Ground-state conditions that use the Hamiltonian: 4 electrons in 5 orbitals of the singlet [CH]CB=O with its C1–H5 bond stretched to 1.80 Å

The singlet C₂H₃BO (SMILES [CH]CB=O, with its heavy atoms numbered from the left), with its C1–H5 bond stretched from 1.10 to 1.80 Å. Bond lengths in Å: C1–C2 1.45. We keep 4 electrons in 5 atom-centred combinations of RHF/6-31G orbitals, and freeze the other 24. They are 1 = sp(C1→C2), 2 = sp(C2→C1), 3 = p(C1→H5), 4 = s(H5), 5 = p(C1).

H = Σ h_pq E_pq + ½ Σ (pq|rs)(E_pq E_rs − δ_qr E_ps), where E_pq = a_p†a_q + b_p†b_q, and a and b annihilate up and down electrons. Our bounds are for this finite model, defined by these rounded integrals, with h_pq = h_qp, (pq|rs) = (qp|rs) = (rs|pq) and all others zero. Repulsion integrals under 2 were replaced by their mean field. All energies are in millihartree.
h11 = −1834, h22 = −1628, h33 = −1682, h44 = −1294, h55 = −1584, h12 = −535, h13 = −117, h14 = −10, h15 = 3, h23 = −12, h24 = −13, h25 = −11, h34 = −112, h35 = −2, h45 = 1
(11|11) = 815, (11|22) = 506, (11|33) = 612, (11|44) = 273, (11|55) = 608, (22|22) = 800, (22|33) = 373, (22|44) = 215, (22|55) = 387, (33|33) = 646, (33|44) = 329, (33|55) = 553, (44|44) = 666, (44|55) = 269, (55|55) = 603
(12|12) = 15, (13|13) = 64, (15|15) = 62, (23|23) = 4, (25|25) = 3, (34|34) = 8, (35|35) = 38
(11|12) = 26, (11|13) = 8, (11|14) = 2, (11|15) = 3, (11|24) = −4, (11|25) = 2, (11|34) = −27, (22|12) = 19, (22|13) = 5, (22|14) = 4, (22|15) = 5, (22|23) = −17, (22|24) = −9, (22|25) = 4, (22|34) = −10, (33|12) = 2, (33|13) = 23, (33|14) = 2, (33|15) = 3, (33|23) = 11, (33|34) = −17, (44|13) = 21, (44|14) = −4, (44|23) = 9, (44|24) = 4, (44|34) = −5, (55|12) = 2, (55|14) = 2, (55|15) = 4, (55|23) = 6, (55|24) = −2, (55|34) = −20
(12|13) = 3, (13|14) = −5, (13|23) = 2, (13|24) = 2, (13|34) = 4, (15|35) = 14, (25|35) = 2

We want to raise a lower bound on the energy E of the lowest singlet by using that it is an eigenstate, and not just any state. The variational 2-RDM (two-electron reduced density matrix) lower bound, or bootstrap, is a semidefinite program. Its unknowns are the one- and two-body moments (expectation values), and it minimizes ⟨H⟩ under conditions that the true state meets. The moments that it finds, the minimizer, need not be those of any state. They can be taken real, and averaged over spin rotations. They obey the sum rules ⟨N⟩ = 4, ⟨E_pq N⟩ = 4⟨E_pq⟩ and ⟨S²⟩ = 0, with ⟨b_p†a_q S₊⟩ = 0 since S₊ = Σ a_p†b_p annihilates a singlet. The usual conditions are ⟨O†O⟩ ≥ 0 for every O that removes two electrons (the P condition), adds two (Q) or moves one (G), and each splits into a singlet and a triplet block by the spin of O. We first tried the removal, attachment and spin-flip conditions below on top of P, Q and G, with thresholds just under the exact ones, but together they closed under 1% of the gap. So, to give them more to do, we start with Q alone. At each step we try further conditions, going on to larger ones, up to a limit, if none gains much. We shortlist them by their results, and from that list keep the cheapest that gains at least half as much as the best.

For orbital 1, say, α1 = a1†a1, β1 = b1†b1, n1 = E11, q1 = n1 − 1, S1 is its spin, and s1 and d1 project on single and double occupation. A configuration lists the number of electrons in each orbital. The upper bound comes from a trial state, here the lowest singlet eigenvector, at −5225.745. Its main configurations, with their weights rounded down, are 11110 41.1%, 02110 16.8%, 20110 13.9%, 11020 9.1%, 11200 6.4%, 20020 3.8%. Numbers are computed in floating point unless they are called proved. Proved bounds are rounded outwards. Unproved energies and gains can be off by 1 in their last digit, as we round them so that they add up. Working uses the printed numbers, an expectation value given without working uses the unrounded moments, and a 0 may be a small number rounded.

If O takes the state into sectors whose energies are all at least E + Δ, then ⟨O†[H, O]⟩ ≥ Δ⟨O†O⟩. With O a combination of single annihilators (removal) or creators (attachment), this is a matrix condition on the two-body moments, as in the extended Koopmans theorem. For spin flips, O is a combination of the a_p†b_q, and we add the same inequality for O†, which cancels the three-body terms.

We need proved thresholds Δ. The trial state proves E ≤ −5225.745, and P, Q and G prove these bounds on the neighbouring sectors, all rounded outwards.
Removing an electron gives a doublet, at least −4767.437. So removal energies are at least −4767.437 − (−5225.745) ≥ 458.
Adding an electron gives a doublet, at least −5153.522. So attachment energies are at least −5153.522 − (−5225.745) ≥ 72.
Flipping a spin gives a triplet, at least −5078.791. So spin-flip energies are at least −5078.791 − (−5225.745) ≥ 146.

Step 1. Q alone gives −6641.217, which leaves a gap of 1415.472. We show a few of the moments, rounded, in units of 10⁻³. We mostly pick ones that differ a lot from the trial state's, or that a test below depends on.
moment | meaning | trial state | minimizer
d5 | p(C1) doubly occupied | 1 | 997
n5 | electrons in p(C1) | 2 | 1996
s4 | s(H5) singly occupied | 724 | 2293
q3q4 | excess electrons in p(C1→H5) times excess electrons in s(H5) | −275 | −1922
S1·S4 | spin correlation of sp(C1→C2) and s(H5) | −14 | −1134
S3·S4 | spin correlation of p(C1→H5) and s(H5) | −540 | −24
E21 | an electron from sp(C1→C2) to sp(C2→C1) | 985 | 1402
Against the trial state, the minimizer changes the terms of H that move no electrons by −928.57. Among the others, it saves most on moving an electron from sp(C1→C2) to sp(C2→C1) (−355.53).

The largest Δ at which each condition holds in the trial state is 470 for removal, 132 for attachment and 159 for spin flips, and in the minimizer −13, 327 and −19. That leaves out the eigenvectors of the right-hand side's matrix with eigenvalues under 0.0001.

At each step we search separately for broken removal, attachment and spin-flip inequalities, and reserve up to two numbered tests for them in this step, and up to one in each later step, even if other kinds of test promise more. To find the other numbered tests, we scan thousands of simple inequalities at the minimizer, and pick a few that it breaks, favouring short ones with a large estimated gain.

(1) This tests the energy of removing an electron from p(C1), with O = b5. We write out the commutator's largest terms, with the moments as plain numbers, and add the others last.
⟨O†[H, O]⟩ = ⟨−603 d5 − 288.5 q1n5 − 134.5 q4n5 − 90.75 n5 − 267 q3n5 − 192.75 q2n5 + 20 E43n5 + …⟩ = −603(0.9967) − 288.5(−1.5401) − 134.5(−2.5784) − 90.75(1.9958) − 267(0.5625) − 192.75(−0.4333) + 20(2.3815) + (−1.44) ≈ −11.49
⟨O†O⟩ = ⟨½ n5⟩ = 0.9979
With Δ = 458, ⟨O†[H, O]⟩ − Δ⟨O†O⟩ = −11.49 − 458(0.9979) ≈ −468.53, which is impossible. The trial state gives 0.75.

(2) This tests the energy of flipping a spin in p(C1→H5) and s(H5), with O = 2 a3†b3 + 3 a4†b4.
⟨[O†, [H, O]]⟩ = ⟨206 E43 + 67 E43q1 + (2048/3) S1·S3 − 16 E12E43 − 84 E31q4 + 85 E13E41 + 20 E43n5 + …⟩ = 206(1.1929) + 67(−1.7903) + (2048/3)(−0.1636) − 16(4.1965) − 84(−0.7014) + 85(−0.5632) + 20(2.3815) + 31.36 ≈ 36.99
⟨O†O + OO†⟩ = ⟨4 s3 + 9 s4 + 16 S3·S4⟩ = 23.0452
With Δ = 146, ⟨[O†, [H, O]]⟩ − Δ⟨O†O + OO†⟩ = 36.99 − 146(23.0452) ≈ −3327.61, which is impossible. The trial state gives 30.54.

(3) An orbital that is empty or doubly occupied acts as a spin ½ (Anderson's pseudospin), which adding a pair flips. W = ¼[(n3 − 1)(n4 − 1) − (E34² + E43²)] is a product of the pseudospins of p(C1→H5) and s(H5). It is ¼ or −¾ if neither is singly occupied, and otherwise 0. So W ≥ −¾(1 − s4).
⟨¾(1 − s4) + W⟩ = ⟨¾ − ¾ s4 + ¼ q3q4 − ½ E43²⟩ = 750 − ¾(2293) + ¼(−1922) − ½(6) ≈ −1453, which is impossible. The trial state gives 3.5.

Erdahl's T1 condition is ⟨O†O + OO†⟩ ≥ 0 for any sum O of products of three annihilators. The three-body terms cancel. Braces limit O to some orbitals. We can ask that a few orbitals have a positive reduced density matrix, with only the electron numbers and spins that the other orbitals can complete. Its higher moments are new unknowns, shared with any other condition on those orbitals.
A condition's cost is its number of Lagrange multipliers: one for an equation or inequality, and r(r + 1)/2 for each spin block with r rows, which makes 1000 for P, Q and G. Its least eigenvalue is that of its matrix at the current minimizer, in the moments' units, with a row for each distinct product of operators. Its gain is the rise in the bound when we add it and solve again. A density matrix has a row for each allowed state. Higher moments are chosen to make the least eigenvalue as large as possible, even where kept conditions share them.
To search for good orbitals for a type of condition, we estimate the gains of many choices, solve with up to three of the most promising, and list the best. Other candidates may just take the orbitals of a numbered test. In all we solve with 16 conditions, and list 12.
condition | cost | least eigenvalue | gain
(2) alone | 1 | – | 290.932
(1) alone | 1 | – | 380.506
removal energies ≥ 458 | 15 | – | 413.249
density matrix of {1,2} | 15 | −480 | 736.440
attachment energies ≥ 72 | 15 | – | 0.000
(3) for every choice of orbitals | 20 | – | 719.595
T1 on {3,4,5} | 37 | −1919 | 924.813
triplet P | 55 | −500 | 951.140
singlet P | 120 | −1937 | 1351.102
triplet G | 325 | −2937 | 1348.022
spin-flip energies ≥ 146 | 325 | – | 330.449
singlet G | 325 | −5873 | 1402.154
We keep the density matrix of {1,2}, and the gap falls to 679.032.

Step 2.
moment | meaning | trial state | minimizer
n5 | electrons in p(C1) | 2 | 1163
q4 | excess electrons in s(H5) | 45 | −1133
s4 | s(H5) singly occupied | 724 | 2057
E31 | an electron from sp(C1→C2) to p(C1→H5) | 56 | 394
E32n5 | an electron from sp(C2→C1) to p(C1→H5), times electrons in p(C1) | −1 | −669

(4) This tests the energy of removing an electron from sp(C2→C1) and p(C1→H5), with O = −b2 + b3.
⟨O†[H, O]⟩ = ⟨−454.75 n5 + 464 E32n5 + 263 E32q4 − 261 q4 − 257.25 + 408.5 s2 − 372.5 q2q3 + …⟩ = −454.75(1.1627) + 464(−0.669) + 263(1.1751) − 261(−1.1329) − 257.25 + 408.5(0.6029) − 372.5(0.5896) + 667.14 ≈ 202.13
⟨O†O⟩ = ⟨1 + ½ q2 + ½ q3 − E32⟩ = 1.3825
With Δ = 458, ⟨O†[H, O]⟩ − Δ⟨O†O⟩ = 202.13 − 458(1.3825) = −431.055, which is impossible. The trial state gives 166.99. Mixing in 431.055/598.045 ≈ 72% of the trial state would repair it, so alone it can close at most that much of the gap.

(5) This tests the amplitude for moving an electron from p(C1→H5) to s(H5) with the P operators u = a4b4, v = a2b4 and w = b3a4.
⟨u†u⟩ = ⟨α4β4⟩ = −1095, which is already impossible
⟨v†v⟩ = ⟨α2β4⟩ = −16, which is already impossible
⟨w†w⟩ = ⟨β3α4⟩ = 54
⟨u†v⟩ = ⟨a4†a2β4⟩ = −236
⟨u†w⟩ = ⟨−b4†b3α4⟩ = −401
⟨v†w⟩ = ⟨−a4†b3†b4a2⟩ = −182
For O = 2u + v + w, ⟨O†O⟩ = 4(−1095) + (−16) + 54 + 4(−236) + 4(−401) + 2(−182) = −7254, which is impossible. The trial state gives 299.

The stability condition is ⟨[O†, [H, O]]⟩ ≥ 0 for every combination O of the E_pq, which keeps N and S and so can't lower the energy.
We solve with 16 conditions, and list 12.
condition | cost | least eigenvalue | gain
(5) alone | 1 | – | 353.407
(4) alone | 1 | – | 53.074
removal energies ≥ 458 | 15 | – | 103.416
density matrix of {3,4} | 15 | −322 | 467.369
attachment energies ≥ 72 | 15 | – | 0.000
T1 on {2,3,4} | 37 | −1517 | 342.848
triplet P | 55 | −491 | 305.962
singlet P | 120 | −1804 | 616.095
stability condition | 325 | – | 15.692
triplet G | 325 | −2593 | 620.804
singlet G | 325 | −5049 | 669.880
spin-flip energies ≥ 146 | 325 | – | 235.985
We keep (5) alone, and the gap falls to 325.625.

Step 3.
moment | meaning | trial state | minimizer
n5 | electrons in p(C1) | 2 | 797
q4 | excess electrons in s(H5) | 45 | −463
q1n5 | excess electrons in sp(C1→C2) times electrons in p(C1) | −1 | −768
E43 | an electron from p(C1→H5) to s(H5) | 887 | 1222
E52E43 | electrons from sp(C2→C1) to p(C1) and from p(C1→H5) to s(H5) | −2 | 1933

(6) This tests the energy of flipping a spin in orbitals 1, 2, 3, 4 and 5, with O = −a1†b3 − a2†b4 + 2 a5†b3.
⟨[O†, [H, O]]⟩ = ⟨−519.25 + 322 E21 + 317 s3 + 225.5 s4 + 291 E51n5 − 95 E12E43 + 292.5 s2 + …⟩ = −519.25 + 322(0.9571) + 317(0.9353) + 225.5(1.0777) + 291(−0.7832) − 95(2.0551) + 292.5(0.6364) + 40.52 ≈ 131.97
⟨O†O + OO†⟩ = ⟨3 + 2 q3 − ½ q1q3 − ½ q2q4 − 2 q3n5 + ⅔ S1·S3 + ⅔ S2·S4 + (8/3) S3·S5 + ⅔ E51 + (8/3) E51q3 + (4/3) E31E53 − (4/3) E12E43 − ⅔ E42E13 + (4/3) E42E53 + (8/3) E52E43⟩ = 5.8627
With Δ = 146, ⟨[O†, [H, O]]⟩ − Δ⟨O†O + OO†⟩ = 131.97 − 146(5.8627) ≈ −723.98, which is impossible. The trial state gives 160.53. So alone it can close at most 723.98/884.51 ≈ 82% of the gap.

(7) X = α1 + α2 + α5 − 1 takes integer values, so X(X − 1) ≥ 0.
⟨½X(X − 1)⟩ = ⟨1 − α1 − α2 − α5 + α1α2 + α1α5 + α2α5⟩ = 1000 − 483 − 512 − 398 + 0 + (−32) + 43 = −382, which is impossible. The trial state gives 0.9.

We solve with 16 conditions, and list 12.
condition | cost | least eigenvalue | gain
(6) alone | 1 | – | 10.738
(7) alone | 1 | – | 27.281
(7) for every choice of orbitals | 10 | – | 35.400
removal energies ≥ 458 | 15 | – | 28.381
density matrix of {3,4} | 15 | −119 | 115.854
attachment energies ≥ 72 | 15 | – | 0.007
T1 on {2,3,4} | 37 | −1186 | 96.483
triplet P | 55 | −489 | 138.934
singlet P | 120 | −1542 | 262.688
singlet G | 325 | −4423 | 316.473
spin-flip energies ≥ 146 | 325 | – | 109.574
triplet G | 325 | −2311 | 272.808
We keep singlet P, and the gap falls to 62.937.

Step 4.
moment | meaning | trial state | minimizer
q2q3 | excess electrons in sp(C2→C1) times excess electrons in p(C1→H5) | 19 | 492
q2q4 | excess electrons in sp(C2→C1) times excess electrons in s(H5) | −21 | −585
q3n5 | excess electrons in p(C1→H5) times electrons in p(C1) | −1 | −400
E31 | an electron from sp(C1→C2) to p(C1→H5) | 56 | 60
E31n5 | an electron from sp(C1→C2) to p(C1→H5), times electrons in p(C1) | 0 | 353
Against the trial state, the minimizer changes the terms of H that move no electrons by −88.48. Among the others, it saves most on moving an electron from sp(C1→C2) to p(C1→H5) (−23.87).

(8) This tests the energy of flipping a spin in sp(C1→C2), p(C1→H5) and p(C1), with O = −a1†b5 + 3 a3†b5.
⟨[O†, [H, O]]⟩ = ⟨−643 + 748 E43 + 555 s3 + 261.5 E21 + 470.75 q3n5 + 122.5 s1 − (1183/6) E31n5 + …⟩ = −643 + 748(0.8242) + 555(0.7288) + 261.5(0.9496) + 470.75(−0.4) + 122.5(0.6408) − (1183/6)(0.3534) + 122.65 ≈ 569.48
⟨O†O + OO†⟩ = ⟨5 + ½ q1 + (9/2) q3 − ½ q1n5 − (9/2) q3n5 + ⅔ S1·S5 + 6 S3·S5 − 3 E31 + 4 E31n5 + 2 E51E35⟩ = 6.6181
With Δ = 146, ⟨[O†, [H, O]]⟩ − Δ⟨O†O + OO†⟩ = 569.48 − 146(6.6181) ≈ −396.76, which is impossible. The trial state gives 131.89. So alone it can close at most 396.76/528.65 ≈ 75% of the gap.

(9) X = β2 + α4 + β4 − 1 takes integer values, so X(X − 1) ≥ 0.
⟨½X(X − 1)⟩ = ⟨1 − β2 − α4 − β4 + β2α4 + β2β4 + α4β4⟩ = 1000 − 504 − 498 − 498 + 129 + 80 + 116 = −175, which is impossible. The trial state gives 128.

We solve with 14 conditions, and list 10.
condition | cost | least eigenvalue | gain
(8) alone | 1 | – | 3.738
attachment energies ≥ 72 | 15 | – | 0.000
removal energies ≥ 458 | 15 | – | 6.732
density matrix of {2,4} | 15 | −44 | 9.615
(9) for every choice of orbitals | 20 | – | 11.300
T1 on {2,3,4} | 37 | −251 | 31.389
triplet P | 55 | −285 | 32.404
spin-flip energies ≥ 146 | 325 | – | 13.029
triplet G | 325 | −160 | 32.655
singlet G | 325 | −699 | 58.432
We keep T1 on {2,3,4}, and the gap falls to 31.548.

Step 5.
moment | meaning | trial state | minimizer
q1q3 | excess electrons in sp(C1→C2) times excess electrons in p(C1→H5) | −22 | −457
q1q4 | excess electrons in sp(C1→C2) times excess electrons in s(H5) | 20 | 345
S1·S3 | spin correlation of sp(C1→C2) and p(C1→H5) | 12 | −66
S2·S5 | spin correlation of sp(C2→C1) and p(C1) | 0 | −28
E31 | an electron from sp(C1→C2) to p(C1→H5) | 56 | 63

(10) This tests the energy of flipping a spin in p(C1→H5), s(H5) and p(C1), with O = 4 a3†b3 + 3 a4†b4 + 2 a5†b5.
⟨[O†, [H, O]]⟩ = ⟨246 E43 + (8192/3) S1·S3 + 165 E13E41 + 1328 E31 − (256/3) E31E23 − (128/3) E21 − 66 E42E13 + …⟩ = 246(0.8785) + (8192/3)(−0.0662) + 165(−0.5492) + 1328(0.0629) − (256/3)(−0.5956) − (128/3)(0.9663) − 66(−0.5745) + 11.03 ≈ 86.8
⟨O†O + OO†⟩ = ⟨4 n5 + 16 s3 + 9 s4 − 8 d5 + 32 S3·S4 + (64/3) S3·S5 + 16 S4·S5⟩ = 1.0163
With Δ = 146, ⟨[O†, [H, O]]⟩ − Δ⟨O†O + OO†⟩ = 86.8 − 146(1.0163) ≈ −61.58, which is impossible. The trial state gives 96.93. So alone it can close at most 61.58/158.51 ≈ 39% of the gap.

(11) W = 2 S2·S5 + S4·S5 vanishes unless p(C1) has an unpaired electron. If only orbital 2 has one too, W ≥ −3/2, and if only 4 has, W ≥ −¾. If both have, W is ¾ in the quartet and −¾ ± ½√3 in the doublets. So, rounding down, W ≥ −(13/8) s5.
⟨(13/8) s5 + 2 S2·S5 + S4·S5⟩ = (13/8)(−5) + 2(−28) + (−51) ≈ −115, which is impossible. The trial state gives 0.

We solve with 11 conditions, and list 9.
condition | cost | least eigenvalue | gain
(10) alone | 1 | – | 0.531
(11) alone | 1 | – | 5.258
removal energies ≥ 458 | 15 | – | 6.033
attachment energies ≥ 72 | 15 | – | 0.000
T1 on {1,3,4} | 37 | −138 | 12.495
triplet P | 55 | −246 | 17.554
spin-flip energies ≥ 146 | 325 | – | 5.741
triplet G | 325 | −133 | 18.963
singlet G | 325 | −576 | 27.541
We keep triplet P, and the gap falls to 13.994.

How much does the threshold matter? The least removal energy, from the sectors' lowest eigenvalues, is 459.2. We impose the removal condition with several thresholds, valid or not.
Δ | bound at the start | with our other additions
358 | −6337.317 | −5239.712
458 | −6227.968 | −5239.321
474 | −6212.702 | −5239.050
499 | −6185.860 | −5227.974
569 | −6086.381 | over 100 above the trial state
From Δ = 569 on, a result lies above the trial state's −5225.745. So a threshold that is only guessed can give a false bound.

T2 is like T1, but for products of a creator followed by two annihilators. T2′ extends T2 by letting each of its two squares add its own single annihilators, on any of the same orbitals, to O.
Our five additions cost 228. Leaving out each addition in turn would lose 1.499, 0.000, 130.525, 16.539 and 17.554. So (5) could now be dropped. For comparison, P, Q and G leave 1.899 alone, or 0.005 with all of T2′.

For the conditions that we kept, the Lagrange multipliers write H as a constant plus terms with nonnegative expectation values (a sum-of-squares certificate, too long to print). Rounding them and the trial state, checking in exact arithmetic and rounding the result outwards proves −5239.740 ≤ E ≤ −5225.745.
Evaluating the certificate in the trial state shows where the remaining gap is, rounded so as to add up: 2.675 in Q, 0.528 in the density matrix of {1,2}, 3.203 in singlet P, 5.815 in T1 on {2,3,4} and 1.773 in triplet P. The other condition has under 0.001.